Barta bounds for the 3dσ level of NH⁷⁺ at R = 3

An electron in ℝ³ has H = −½Δ − 7/r_A − 1/r_B in atomic units, with A and B fixed 3 apart. With ξ = (r_A+r_B)/3 and η = (r_B−r_A)/3, 3dσ is f(ξ)g(η), where f has no node and g has 2 nodes. We enclose its energy E without any integral.

Bounds are rounded outwards (lower ones down, upper ones up). Gaps come from the printed bounds.

For E = −(2/9)p², 2r_Ar_B(H−E) acts on fg as the sum of
X = −(ξ²−1)∂² − 2ξ∂ + p²(ξ²−1) − 24ξ and Y = −(1−η²)∂² + 2η∂ + p²(1−η²) − 18η.
X's lowest eigenvalue α and Y's third β grow with p and cancel at 3dσ, so α + β ≥ 0 at some p proves E ≥ −(2/9)p². Barta's inequality, applied between the nodes, keeps them within the ranges of Xf/f and Yg/g for trial functions with the right numbers of nodes. These ratios have poles unless Xf and Yg vanish at the nodes.

From below, take p = 3.876, t = (ξ−1)/(ξ+1) in [0,1), and f = (ξ+1)^(2.096) e^(−3.876ξ)h(t). Then Xf/f has the term (7.752×3.096 − 24)ξ ≥ 0.000192, and the rest is −18.3442 − 4.3932t − [t(1−t)²h″ + (1 − 13.312t − 3.192t²)h′]/h. Put h = exp(∫v dt) with v = 0.3243. That makes the rest
−18.6685 − 0.1813t + 1.2455t² − 0.1052t³,
whose turning and end values are −18.6685 at t = 0, −18.6751 at 0.07 and −17.7095 at 1. Adding the ξ term's 0.000192, α ≥ −18.675.
Put g = (η−0.5381)(η−0.9214)exp(∫v dη) with v = ℓ + (η−0.5381)(η−0.9214)(−0.2909 + 0.4164η), where ℓ ≈ 3.1897 + 0.3283η has the least degree that makes Yg vanish at 0.5381 and 0.9214. Then Yg/g = 15.0234 − 18η − 15.0234η² − (1−η²)(10.2340 + 4.0459η − 3.3040η² + 0.8121η³ + 1.6065η⁴ − 0.7484η⁵ + 0.1734η⁶) + 2η(3.0454 + 0.9593η − 0.8986η² + 0.4164η³) − (−13.8958 − 16.0961η − 0.4968η² + 2.3791η³ − 1.6656η⁴), the last bracket coming from differentiating the factor (η−0.5381)(η−0.9214). That is
18.6852 + 0.1410η + 0.9301η² − 0.9425η³ − 2.4120η⁴ + 1.5604η⁵ + 1.4331η⁶ − 0.7484η⁷ + 0.1734η⁸,
whose turning and end values are 18.7991 at η = −1, 18.6873 at −0.88, 18.7991 at −0.56, 18.6801 at −0.07, 18.7906 at 0.44, 18.6785 at 0.83 and 18.8203 at 1. So β ≥ 18.678, α + β ≥ 0.003, and E ≥ −(2/9)(3.876)² ≥ −3.339. Here and below, coefficients are shown rounded, but each step and value uses the exact ones.

From above, take p = 3.85, and f = (ξ+1)^(2.116) e^(−3.85ξ)h(t). Then Xf/f has the term (7.7×3.116 − 24)ξ ≤ −0.0068, and the rest is −18.4092 − 4.4775t − [t(1−t)²h″ + (1 − 13.168t − 3.232t²)h′]/h. Put h = exp(∫v dt) with v = 0.273. That makes the rest
−18.6822 − 0.9571t + 1.0314t² − 0.0745t³,
whose turning and end values are −18.6822 at t = 0, −18.9123 at 0.49 and −18.6825 at 1. Adding the ξ term's −0.0068, α ≤ −18.689.
Put g = (η−0.535)(η−0.921)exp(∫v dη) with v = ℓ + (η−0.535)(η−0.921)(−0.222 + 0.44η), where ℓ ≈ 3.1490 + 0.3574η has the least degree that makes Yg vanish at 0.535 and 0.921. Then Yg/g = 14.8225 − 18η − 14.8225η² − (1−η²)(10.1367 + 3.7303η − 3.1188η² + 1.1266η³ + 1.5339η⁴ − 0.7591η⁵ + 0.1936η⁶) + 2η(3.0396 + 0.8974η − 0.8626η² + 0.44η³) − (−13.9048 − 15.8060η − 0.3160η² + 2.1693η³ − 1.76η⁴)
= 18.5906 + 0.1549η + 0.5439η² − 1.2908η³ − 2.0127η⁴ + 1.8857η⁵ + 1.3403η⁶ − 0.7591η⁷ + 0.1936η⁸,
whose turning and end values are 18.6649 at η = −1, 18.5552 at −0.88, 18.6559 at −0.55, 18.5815 at −0.11, 18.6403 at 0.30, 18.4185 at 0.82 and 18.6463 at 1. So β ≤ 18.665, α + β ≤ −0.024, and E ≤ −(2/9)(3.85)² ≤ −3.293.

At p = 3.876, α's floor −18.675 becomes −22.74 without the coefficient 0.3243. At p = 3.876, β's floor 18.678 becomes 13.82 with the node 0.5381 at 0.4881, 4.46 with the node 0.5381 at 0.5881, −80.81 with the node 0.9214 at 0.8714, −560.60 with the node 0.9214 at 0.9714, 17.07 without the coefficient −0.2909 and 16.33 without the coefficient 0.4164. Without (ξ+1)^(2.096), Xf/f would fall like −16.248ξ and give no bound.

Tuning p, the nodes and the polynomials in the two exponents, of the listed degrees in t and η, gives these bounds on E. It starts from a fit to the finite-difference results below. The slack is how far the floors lie under α and β at the true p.
degrees | lower | upper | gap/(−E) | slack under α, β | time
0, 2 | −4.51 | −3.18 | 40% | 4, 2 | 70 ms
0, 3 | −4.06 | −3.21 | 26% | 4, 0.4 | 60 ms
1, 4 | −3.338 | −3.302 | 1.1% | 0.005, 0.05 | 70 ms
1, 5 | −3.333 | −3.309 | 0.72% | 0.005, 0.02 | 80 ms
2, 6 | −3.3304 | −3.3224 | 0.24% | 0.001, 0.02 | 90 ms
3, 8 | −3.32663 | −3.32625 | 0.011% | 5×10⁻⁶, 0.0009 | 0.1 s
4, 10 | −3.32652 | −3.32637 | 0.0045% | <10⁻⁶, 0.0004 | 0.1 s

Finite differences, uncertified, give E ≈ −3.32644 and α = −β ≈ −18.69, with g vanishing at η ≈ 0.538 and 0.921.